Torsional levels of 1-bromo-1,1,2,2-tetrafluoroethane

Let φ be the Br–C–C–H dihedral angle of 1-bromo-1,1,2,2-tetrafluoroethane (SMILES FC(F)C(F)(F)Br). In cm⁻¹, on 2π-periodic functions,

H = −F d²/dφ² + V, F = 0.396, V = 986 + 46 cos φ − 57 cos 2φ + 875 cos 3φ + cos 4φ + 9 cos 5φ.

V was fitted to MP2/def2-TZVP energies along a relaxed scan (rms error 9 cm⁻¹), and F to the inverse reduced moment of inertia; the rounded numbers define H. Let E₀ < E₁ < … be the levels whose states are even in φ. Bound the ground level E₀ and the spacings above it, and find what they prove about the shape of 1-bromo-1,1,2,2-tetrafluoroethane. All claims are about this model, not about experiment.

Bounds, including derived ones, the tabulated min U and any figure marked "at least", are rounded outwards (lower ones down, upper ones up). Percentages come from the printed numbers.

Between 0° and 180°, V peaks at 0° (1860.0) and 119° (1862.2). The well at 59° has V = 165.828 and V″ = 7645.90, so its harmonic quantum is √(2·0.396·7645.90) = 77.817 and its harmonic ground level 204.737. The well at 180° has V = 0.000 and V″ = 8358.00, so its harmonic quantum is √(2·0.396·8358.00) = 81.361 and its harmonic ground level 40.681.

For any S(φ), Barta's inequality with exp S gives E₀ ≥ min U, where U = V − 0.396(S″ + S′²). A cosine series S makes U a polynomial in cos φ, whose minimum is checked by Sturm's theorem.

S = −22 cos φ gives U ≈ 890.2 + 37.3 cos φ + 38.8 cos 2φ + 875.0 cos 3φ + 1.0 cos 4φ + 9.0 cos 5φ, with the minima 18.2 at 60° and 8.7 at 180°.

S = −44.94 cos φ + 14.295 cos 2φ gives a U with the minima 40.5258 at 66° and 40.4273 at 176°.

S = −45.775613 cos φ + 15.770967 cos 2φ + 0.7457712 cos 3φ gives a U with the minima 43.464857 at 69°, 40.450426 at 173° and 40.450426 at 180°.

cosines in S | best min U found | distance to the upper bound 40.450505, relative to the zero-point energy 40.5 | time
1 | 8.7 | 78% | 80 ms
2 | 40.427 | 0.058% | 100 ms
3 | 40.450425 | 0.00020% | 200 ms

Excited levels need another argument. Keep cos mφ for m ≤ M. Within the omitted waves H ≥ 0.396m², and only the first 5 of them couple back, so a finite matrix bounds every level from below. That floor passes E₂ only from m ≈ √(204.5/0.396) = 22.7. The upper ends are Ritz values, and the results after this table use M = 60. Rows that would repeat the one above are left out.

M | E₀ | E₂ | time
10 | [−188, 80] | [−120, 430] | 10 ms
20 | [−64, 43] | [15, 246] | 20 ms
30 | [40.35, 40.47] | [198.8, 204.6] | 30 ms
40 | [40.450465, 40.450528] | [204.515037, 204.515060] | 40 ms
50 | [40.450504, 40.450505] | [204.515053, 204.515054] | 50 ms

In this table Barta's bound with 3 cosines is passed at M = 40. The lowest harmonic level, 40.681, is too high by at least 0.22.

With E₁ in [200.3866, 200.3867], the spacing E₁ − E₀ is 159.93 to 159.94. The same truncation works in the other sector, where the bounds are subtracted before rounding. Among sin mφ, the lowest level is 80.436 to 80.437 above E₀. E₀ is about 1819.5 below the lowest peak, at 0°.

Which levels belong to the well at 59°? A Ritz vector's residual, over the certified distance to the neighbouring levels, bounds the error in any probability (Davis–Kahan), here by 0.0003. The weights from 0° to 119°, with its symmetric images, are:

level | energy | weight
E₀ | [40.450504, 40.450505] | ≤ 0.001
E₁ | [200.3866, 200.3867] | ≤ 0.001
E₂ | [204.515053, 204.515054] | ≥ 0.999

So E₂ is the first of these levels to lie mostly in that range, and it is below the well's rim, 1862.2. That conformer of 1-bromo-1,1,2,2-tetrafluoroethane is 164.06 to 164.07 cm⁻¹ above the ground level. Against the well at 180°, the minima alone would say 165.83, and the harmonic levels 164.06.

Gaps and ratios use the printed bounds unless stated. Intermediate decimals and uncertified values are each rounded from full precision, but the harmonic levels and the differences between wells use the printed ones.